Contact forces on a line: energy bounds for AAABC with masses 1 : 1 : 1

Particles on a continuous line, at zero total momentum, have H = Σpᵢ²/2mᵢ − Σgᵢⱼ δ(xᵢ − xⱼ), with ħ = 1, masses m_A = 1, m_B = 1 and m_C = 1, and couplings g_AA = 0, g_AB = 3, g_AC = 3 and g_BC = 1. Like particles are bosons. Bound the bottom E of the spectrum of AAABC, and test its stability.

Bounds given as decimals are rounded outwards (lower ones down, upper ones up), and decimal values of ε down. Percentages come from the printed numbers.

Pairs. If the kinetic energy is shared out as Σaᵢⱼpᵢⱼ², with pᵢⱼ conjugate to xᵢ − xⱼ, each attractive pair contributes at least −g²/4a. With μ the reduced mass, the naive a = 1/(8μ) drops the pairs' overall motion, and Hall and Post's a = (mᵢ + mⱼ)/(2μΣm) does not. Their optimized version also mixes spectators' momenta into each pᵢⱼ (particles are numbered alphabetically). Percentages are gaps to the best upper bound, relative to its size.
The attractive pairs AB, AC and BC get a = (1/4, 1/4, 1/4) and E ≥ 3 × (−9) + 3 × (−9) − 1 = −55 (176%), or a = (2/5, 2/5, 2/5) and E ≥ 3 × (−45/8) + 3 × (−45/8) − 5/8 = −275/8 (73%). With p₁₄ = (p₁ − p₄)/2 − (1/7)(p₂ + p₃) − (1/28)p₅, p₁₅ = (p₁ − p₅)/2 − (1/7)(p₂ + p₃) − (1/28)p₄ and p₄₅ = (p₄ − p₅)/2, the shares can be a = (0.6032, 0.6032, 0.2197), rounded down, and E ≥ −23.52 (18%).

Orderings. Cut space into the orderings of the particles, and split each contact's g into shares y and y′ for the two orderings that meet there. In one ordering, give the particles numbers u that step up by y from left to right. Completing the squares |∂ᵢΨ + 2mᵢuᵢΨ|², with Σmu shifted to 0, absorbs those shares and leaves the energy ε = −2[Σmu² − (Σmu)²/Σm], so E ≥ min ε. One choice is y = g/2. Another is Barta's, 2mᵢuᵢ = −∂ᵢ ln ψ for ψ = exp(−Σκᵢⱼ|xᵢ − xⱼ|) with κ = μg, and then ε is ψ's local energy. Mirror images are counted together.
Here κ = 0 (AA), 3/2 (AB), 3/2 (AC) and 1/2 (BC).
ordering | ε for y = g/2 | 2mu from ψ | its ε
AAABC | −38/5 | −3, −3, −3, 4, 5 | −34
AAACB | −38/5 | −3, −3, −3, 4, 5 | −34
AABAC | −153/5 | −3, −3, 1, 0, 5 | −22
AABCA | −87/5 | −3, −3, 1, 2, 3 | −16
AACAB | −153/5 | −3, −3, 1, 0, 5 | −22
AACBA | −87/5 | −3, −3, 1, 2, 3 | −16
ABAAC | −117/5 | −3, −2, 0, 0, 5 | −19
ABACA | −45 | −3, −2, 0, 2, 3 | −13
ACAAB | −117/5 | −3, −2, 0, 0, 5 | −19
BAAAC | −9 | −5, 0, 0, 0, 5 | −25
Halving is limited by ABACA, where u = (0, 3/2, 3, 9/2, 6) and E ≥ −2[135/2 − 15²/5] = −45 (126%). Barta's choice is limited by AAABC, and gives E ≥ −34 (71%).

Best shares. Maximizing min ε, with y + y′ ≥ g at each contact, is a convex problem, whose solution is rounded here. The last column compares its multipliers with the orderings' probabilities in the best one-term trial state, each rounded so that they add up to 1.
ordering | y | ε | probability
AAABC | 0, 0, 2.64, 0.5 | −20.30 | 0.082 / 0.062
AAACB | 0, 0, 2.64, 0.5 | −20.30 | 0.082 / 0.062
AABAC | 0, 1.64, 0.36, 1.81 | −20.22 | 0.100 / 0.093
AABCA | 0, 1.95, 0.5, 1.19 | −20.26 | 0.114 / 0.129
AACAB | 0, 1.64, 0.36, 1.81 | −20.22 | 0.100 / 0.093
AACBA | 0, 1.95, 0.5, 1.19 | −20.26 | 0.114 / 0.129
ABAAC | 0.75, 1.36, 0, 2.06 | −20.30 | 0.102 / 0.105
ABACA | 0.94, 1.05, 1.05, 0.94 | −20.26 | 0.121 / 0.146
ACAAB | 0.75, 1.36, 0, 2.06 | −20.30 | 0.102 / 0.105
BAAAC | 2.25, 0, 0, 2.25 | −20.25 | 0.083 / 0.076
So E ≥ −20.30, and with six decimals in y, E ≥ −20.26 (1.8%, 0.09 s).

Upper bounds. The state exp(−Σ c × gap between neighbours) is continuous if each rate c depends only on the two groups that the gap separates, and an ordering then has weight Π1/c, as does its mirror image.
Barta's ψ has c = 3 (A|AABC), 5 (B|AAAC), 5 (C|AAAB), 6 (AA|ABC), 5 (AB|AAC), 5 (AC|AAB) and 9 (BC|AAA), and the weighted mean of its ε gives E ≤ −19.43. Rates (3.4, 4.7, 4.7, 6.1, 5.4, 5.4, 8.1) give −19.83, and a sum of six such terms gives −19.91 (8.4 s).

Result. The same method bounds the fragments, whose energies are the break-up thresholds. For the whole cluster, −20.26 ≤ E ≤ −19.91. The thresholds obey E(AABC) ≥ −12.66, E(AAAB) ≥ −7.60, E(AAAC) ≥ −7.60 and E(AAB) + E(AC) ≥ −7.08, and the rest are no lower than the last, so AAABC is stable by at least 7.2.